The mean square radius and inner probability of a muon around an exponentially smeared nucleus, for l = 0

One particle moves in the 3D continuum with H = −½∇² + V, where V = −1/r + (1/r + 1) exp(−2r). Its lowest state with angular momentum l = 0 is ψ, with energy E₀. Enclose the mean square radius ⟨r²⟩ and the inner probability P that r < 7/2, using trial functions that are exp(−κr) times a polynomial of n terms. Bounds are rounded outwards. Widths are taken from the printed bounds; other table entries, intermediate steps and diagnostics use unrounded values.

The bound τ is rounded up, except where it multiplies another number. The table's energies E are rounded up too.

The exponential terms are positive, so V ≥ −1/r, and the second l = 0 level is at least that Coulomb problem's, β = −1/8.

Take the radial trial function φ = g = exp(−2r/5). Averages over the density g²r² are [rᵏ exp(−μr)] = (32/125)(k + 2)!/(4/5 + μ)^(k + 3). Hφ = hg, with h = −3/(5r) − 2/25 + (1/r + 1) exp(−2r). So E = [h] = −6/25 − 2/25 + 8/245 + 8/343 = −2264/8575 ≈ −0.26402, and [h²] = 762467/9261000 ≈ 0.0823310, which before rounding leaves the variance σ² ≈ 0.012623. By Temple and Eckart, φ's angle to ψ has tan θ ≤ τ = σ/(β − E) = 0.11235/0.13902 ≈ 0.809.

A small angle alone does not bound an unbounded A. But expanding ⟨ψ|A|φ⟩ about either state shows that their means differ by at most τ(Δ + Δ_ψ), where Δ and Δ_ψ are the standard deviations of A in φ and ψ. For A = r², φ has ⟨A⟩ = 75/4 = 18.75 and ⟨A²⟩ = 28125/32, so Δ = 22.96. The gap limits ψ's spread: Aψ's excited part has the energy ½⟨A′²⟩, so Δ_ψ² ≤ ⟨A′²⟩/(2(β − E)) = 14.39⟨r²⟩. The unknown X = ⟨r²⟩ then obeys X ≤ 37.31 + 3.065√X, so X ≤ 61.31. From below, A ≥ 0 is enough (Weinhold): ⟨A⟩ ≥ ⟨ψ|A|φ⟩²/18.75 ≥ (18.75 − 0.8081×22.96)²/(18.75(1 + τ²)) ≈ 0.001187.

In φ, P = 1 − (193/25) exp(−14/5) ≈ 0.5305 = sin²(0.8160). A projector's angle changes by at most θ ≤ 0.6797, so P lies in [0.018, 0.995].

Each row takes the round κ with the least τ, in a range set by a numerical estimate of ⟨r⟩, with round coefficients up to n = 2 and Ritz vectors beyond, all evaluated in exact rationals. The times leave out the search:
n | κ | ms | E | σ | τ | ⟨r²⟩ in φ | in ψ | P in φ | in ψ
1 | 2/5 | 0.5 | −0.264023 | 0.112 | 0.809 | 18.75 | [0.0, 61.4] | 0.5305 | [0.018, 0.995]
2 | 4/5 | 1 | −0.289571 | 0.0481 | 0.293 | 9.422 | [4.2, 16.4] | 0.7456 | [0.472, 0.942]
3 | 4/5 | 2 | −0.292649 | 0.0117 | 0.0701 | 7.675 | [6.57, 8.96] | 0.8115 | [0.753, 0.864]
4 | 2/3 | 3 | −0.292647 | 0.0114 | 0.0678 | 7.767 | [6.62, 9.05] | 0.8116 | [0.755, 0.862]
6 | 6/5 | 8 | −0.292722 | 0.00518 | 0.0309 | 7.753 | [7.24, 8.32] | 0.8105 | [0.785, 0.835]
8 | 5/4 | 9 | −0.292724 | 0.000183 | 0.00110 | 7.760 | [7.741, 7.780] | 0.8104 | [0.8095, 0.8113]
12 | 4/3 | 18 | −0.292724 | 7.05×10⁻⁶ | 4.21×10⁻⁵ | 7.7600 | [7.7593, 7.7608] | 0.810437 | [0.810403, 0.810470]

The last intervals are 0.019% and 0.0083% of their middles wide. Finite differences (uncertified) give ⟨r²⟩ = 7.760 and P = 0.8104, and the rest of the spectrum from −0.0958, so β keeps 85% of the gap. The worked φ's true tan θ is 0.40, against 0.81. For ⟨r²⟩, the true Δ_ψ is 8.31, against the last row's bound of 9.62.